Do 4sσ and 5dσ cross in FO¹⁶⁺?

An electron in ℝ³ has H = −½Δ − 9/r_A − 8/r_B in atomic units, with A and B fixed R apart. In ξ = (r_A+r_B)/R and η = (r_B−r_A)/R, the level 4sσ has axial angular momentum m = 0, 3 nodes in ξ and no node in η, and 5dσ has m = 0, 2 nodes in ξ and 2 nodes in η (the names are those of the united atom). Are their energies E(R) ever equal?

Bounds are rounded outwards (lower ones down, upper ones up). The column "apart by at least" and the percentage come from the printed bounds.

4sσ starts from charge 17's 4s as −289/32 + (867/4)R². At large R, 4sσ becomes A's n = 4 parabolic state with n₁ = 3, n₂ = 0, at −81/32. There it is about −81/32 − 8/R + 16/R².
5dσ starts from charge 17's 5d as −289/50 − 3.171R². 3sσ, 4pσ and 5dσ never cross, so at large R they end at −9/2 (n = 3 on A), −32/9 (n = 3 on B) and −81/32 (n = 4 on A), 5dσ with parabolic numbers n₁ = 2, n₂ = 1. There it is about −81/32 − 8/R + 16/(3R²).
These series put 4sσ lower at small R and 5dσ lower at large R.

With E = −2p²/R², 2r_Ar_B(H−E) is the sum of X = −∂(ξ²−1)∂ + p²(ξ²−1) − 17Rξ on ξ > 1 and Y = −∂(1−η²)∂ + p²(1−η²) − Rη on |η| < 1. 4sσ pairs X's fourth eigenvalue α with Y's lowest β, and 5dσ the third with the third. As α + β grows with p and vanishes at the level, a level is above a trial energy exactly when its α + β > 0 there. On Laguerre and Legendre series, X and Y are diagonal plus a sum of squares. Dropping the squares beyond a cut gives exact floors under α and β, and zeroing the coefficients beyond it gives ceilings.
At R = 0.4 and p = 0.73, 4sσ has α ≤ −0.9 and β ≤ 0.4, so α + β ≤ −0.5; 5dσ has α ≥ −6.0 and β ≥ 6.2, so α + β ≥ 0.2. So 4sσ < −2(0.73/0.4)² < 5dσ.
At R = 0.6 and p = 1.09, 4sσ has α ≥ −0.1 and β ≥ 0.6, so α + β ≥ 0.5; 5dσ has α ≤ −6.8 and β ≤ 6.6, so α + β ≤ −0.2. So 5dσ < −2(1.09/0.6)² < 4sσ.
Hence they cross between 0.4 and 0.6. At 0.6, cuts at N Laguerre and L Legendre terms give:
N | L | 5dσ | 4sσ | apart by at least | time
5 | 4 | [−6.98, −6.75] | [−7.20, −6.37] | overlap | 9 ms
6 | 4 | [−6.98, −6.75] | [−6.38, −6.37] | 0.37 | 9 ms

Bisecting [0.4, 0.6], with cuts that enclose each level to 1/30 of their difference before rounding:
R | 4sσ | 5dσ | lower | N, L (each the larger of the two levels')
0.5 | [−6.641, −6.639] | [−6.660, −6.659] | 5dσ | 7, 5
0.45 | [−6.80, −6.79] | [−6.57, −6.56] | 4sσ | 7, 5
0.48 | [−6.699, −6.698] | [−6.627, −6.625] | 4sσ | 7, 5
0.49 | [−6.670, −6.668] | [−6.644, −6.643] | 4sσ | 7, 5
0.495 | [−6.6543, −6.6541] | [−6.6515, −6.6513] | 4sσ | 7, 6
0.498 | [−6.646, −6.645] | [−6.657, −6.656] | 5dσ | 7, 6
0.496 | [−6.6514, −6.6512] | [−6.6531, −6.6529] | 5dσ | 7, 6
A crossing lies in [0.495, 0.496], a range of 0.20%. The product RE falls as R grows, by the virial theorem, so the energy there is between 0.496×(−6.6514)/0.495 ≥ −6.665 and 0.495×(−6.6542)/0.496 ≤ −6.640, using long cuts for 4sσ's floor at 0.496 and its ceiling at 0.495.

There, uncertified, 4sσ has kinetic energy 5.21, ⟨ξ⟩ = 3.44 and ⟨η⟩ = 0.19 in its eigenfunctions of X and Y, and 5dσ has 7.45, 2.81 and −0.02, so the slopes differ by 2.24/0.495 ≈ 4.5. Both have m = 0, yet the non-crossing rule fails, because α is a further conserved quantity: about −0.486 for 4sσ and −6.40 for 5dσ.

Since RE falls, on a stretch [x, y] the difference 4sσ − 5dσ is at least (y × 4sσ's floor at y − x × 5dσ's ceiling at x)/y:
on [1.01, 1.2], (1.01×6.5 − 1.2×5.4)/1.2 ≥ 0.0708;
on [0.87, 1.01], (0.87×6.69 − 1.01×5.59)/1.01 ≥ 0.172;
on [0.77, 0.87], (0.77×6.75 − 0.87×5.82)/0.87 ≥ 0.154;
on [0.698, 0.77], (0.698×6.77 − 0.77×6)/0.77 ≥ 0.136;
on [0.646, 0.698], (0.646×6.77 − 0.698×6.15)/0.698 ≥ 0.115;
on [0.608, 0.646], (0.608×6.76 − 0.646×6.27)/0.646 ≥ 0.0923;
on [0.6, 0.608], (0.6×6.75 − 0.608×6.36)/0.608 ≥ 0.301.
That excludes a crossing from 0.6 to 1.2.